Ground-state bootstrap of a pair of quartic oscillators

On the whole of ℝ², with ħ = 1, H = ½(p_x² + p_y²) + V and
  V = 0.1(x⁴ + y⁴) + 0.5(x − y)⁴.
Bound the ground energy E₀ on both sides.

Bounds, including derived ones, are rounded outwards (lower ones down, upper ones up). Widths, growth factors and percentages come from the printed numbers, and keep two significant digits.

Expanded, V = 0.6x⁴ − 2x³y + 3x²y² − 2xy³ + 0.6y⁴. The ground state is invariant under (x, y) → (−x, −y) and (x, y) → (y, x). The partial derivatives of V are
  V_x = 2.4x³ − 6x²y + 6xy² − 2y³
  V_y = −2x³ + 6x²y − 6xy² + 2.4y³
Stationarity, ⟨[H, O]⟩ = 0, gives
  O = xp_x: ⟨p_x²⟩ = 2.4⟨x⁴⟩ − 6⟨x³y⟩ + 6⟨x²y²⟩ − 2⟨xy³⟩
So E₀ = ⟨ε⟩, with ε = 1.8x⁴ − 6x³y + 9x²y² − 6xy³ + 1.8y⁴.

Every state has ⟨O†O⟩ ≥ 0, and the ground state also has ⟨O†[H, O]⟩ ≥ 0, as O cannot lower its energy. For O = ∂_x + W, with a polynomial W, these are ⟨P⟩ ≥ 0 and ⟨N⟩ ≥ 0, where
  P = xV_x + W² − W_x, N = ½V_xx − 2WV_x + 0.5|∇W|², and likewise in the other variables.

From below:
  O = ∂_x + 1.1x − 0.6y: P₁ = 2.4x⁴ − 6x³y + 6x²y² − 2xy³ + 1.21x² − 1.32xy + 0.36y² − 1.1
  O = ∂_y − 0.6x + 1.1y: P₂ = −2x³y + 6x²y² − 6xy³ + 2.4y⁴ + 0.36x² − 1.32xy + 1.21y² − 1.1
  ε − 0.5P₁ − 0.5P₂ = 0.6x⁴ − 2x³y + 3x²y² − 2xy³ + 0.6y⁴ − 0.785x² + 1.32xy − 0.785y² + 1.1
This equals 0.83 + vᵀGv, where the positive pivots of G's Gaussian elimination show that it is a sum of squares:
  v = (y², xy, x², 1), G = [0.6, −1, 0.59, −0.3925; −1, 1.82, −1, 0.66; 0.59, −1, 0.6, −0.3925; −0.3925, 0.66, −0.3925, 0.27], pivots ≈ 0.60, 0.15, 0.018, 0.011
Hence E₀ ≥ 0.83.

From above:
  O = ∂_x + 2.3x − 0.4y: N₃ = −11.04x⁴ + 29.52x³y − 32.4x²y² + 14xy³ − 1.6y⁴ + 3.6x² − 6xy + 3y² + 2.725
  O = ∂_y − 0.4x + 2.3y: N₄ = −1.6x⁴ + 14x³y − 32.4x²y² + 29.52xy³ − 11.04y⁴ + 3x² − 6xy + 3.6y² + 2.725
  −ε − 0.21N₃ − 0.21N₄ = 0.8544x⁴ − 3.1392x³y + 4.608x²y² − 3.1392xy³ + 0.8544y⁴ − 1.386x² + 2.52xy − 1.386y² − 1.1445
This equals −1.74 + vᵀGv:
  v = (y², xy, x², 1), G = [0.8544, −1.5696, 0.85, −0.693; −1.5696, 2.908, −1.5696, 1.26; 0.85, −1.5696, 0.8544, −0.693; −0.693, 1.26, −0.693, 0.5955], pivots ≈ 0.85, 0.025, 0.0061, 0.016
Hence E₀ ≤ 1.74.

Give weight 1 to x and y and weight 2 to each momentum. Both conditions, for all O up to a total weight, and stationarity, for products of two such O, form a semidefinite program in the moments. Its least and greatest ⟨H⟩ bound E₀, and its duals are checked exactly. The width between the bounds is relative to the zero-point energy, E₀ − min V ≈ 1.14.

constraints | free moments | lower | upper | width | seconds
⟨V⟩ with position moments only | 5 | 0 | none | — | 0.02
weight 2, without ⟨O†[H, O]⟩ ≥ 0 | 5 | 0.860 | none | — | 0.02
weight 2 (8 operators) | 5 | 0.860 | 1.577 | 0.63 | 0.04
weight 3 (16 operators) | 10 | 1.1404 | 1.176 | 0.031 | 0.05
weight 4 (30 operators) | 16 | 1.143057 | 1.14358 | 4.6×10⁻⁴ | 0.1
weight 5 (50 operators) | 25 | 1.14307038 | 1.14307106 | 6.0×10⁻⁷ | 0.2
weight 6 (80 operators) | 35 | 1.14307040 | 1.14307042 | 1.8×10⁻⁸ | 0.9

Trial states give E₀ ≤ 1.398 (Hartree product) and E₀ ≤ 1.14307041 (44 oscillator states a variable). The bootstrap's upper bound passes the first at weight 3.

With constraints left out at weight 4, each bound's distance from the opposite end of the best interval, [1.14307040, 1.14307041], grows by the factor in brackets:

restriction | lower | upper
no product of two momenta | 1.14296 (×8.2) | 1.14360 (×1.0)
no O above weight 2 mixes variables | 1.100 (×3200) | 1.249 (×210)
⟨O†O⟩ only without momenta | 0.719 (×32000) | 1.208 (×130)
⟨O†[H, O]⟩ ≥ 0 only to weight 3, stationarity kept | 1.1404 (×200) | 1.176 (×65)
⟨O†O⟩ only to weight 3 | 1.1405 (×190) | 1.1528 (×19)

The same constraints bound other means. The further columns are uncertified.

mean of | certified at weight 4 | a loose optimum at weight 2, without ⟨O†[H, O]⟩ ≥ 0 | Hartree product state
x² | [0.46043, 0.46117] | 0.5716 | 0.27
xy | [0.24095, 0.24185] | 0.28 | 0 within 10⁻⁴
x⁴ | [0.59533, 0.59598] | 0.5758 | 0.21
p_x² | [0.76203, 0.76239] | 0.57 | 0.93

The loose optimum has ⟨x⁴⟩/⟨x²⟩² = 1.76, while the true ratio is in [2.799, 2.812]. The variance of x is at least 0.46, so the dipole sum rule makes its polarizability at least 4 × 0.46² ≥ 0.846. A Gaussian with variances 0.27 and 0.27 gives E₀ ≤ 1.408, above the best upper bound by 23% of the zero-point energy.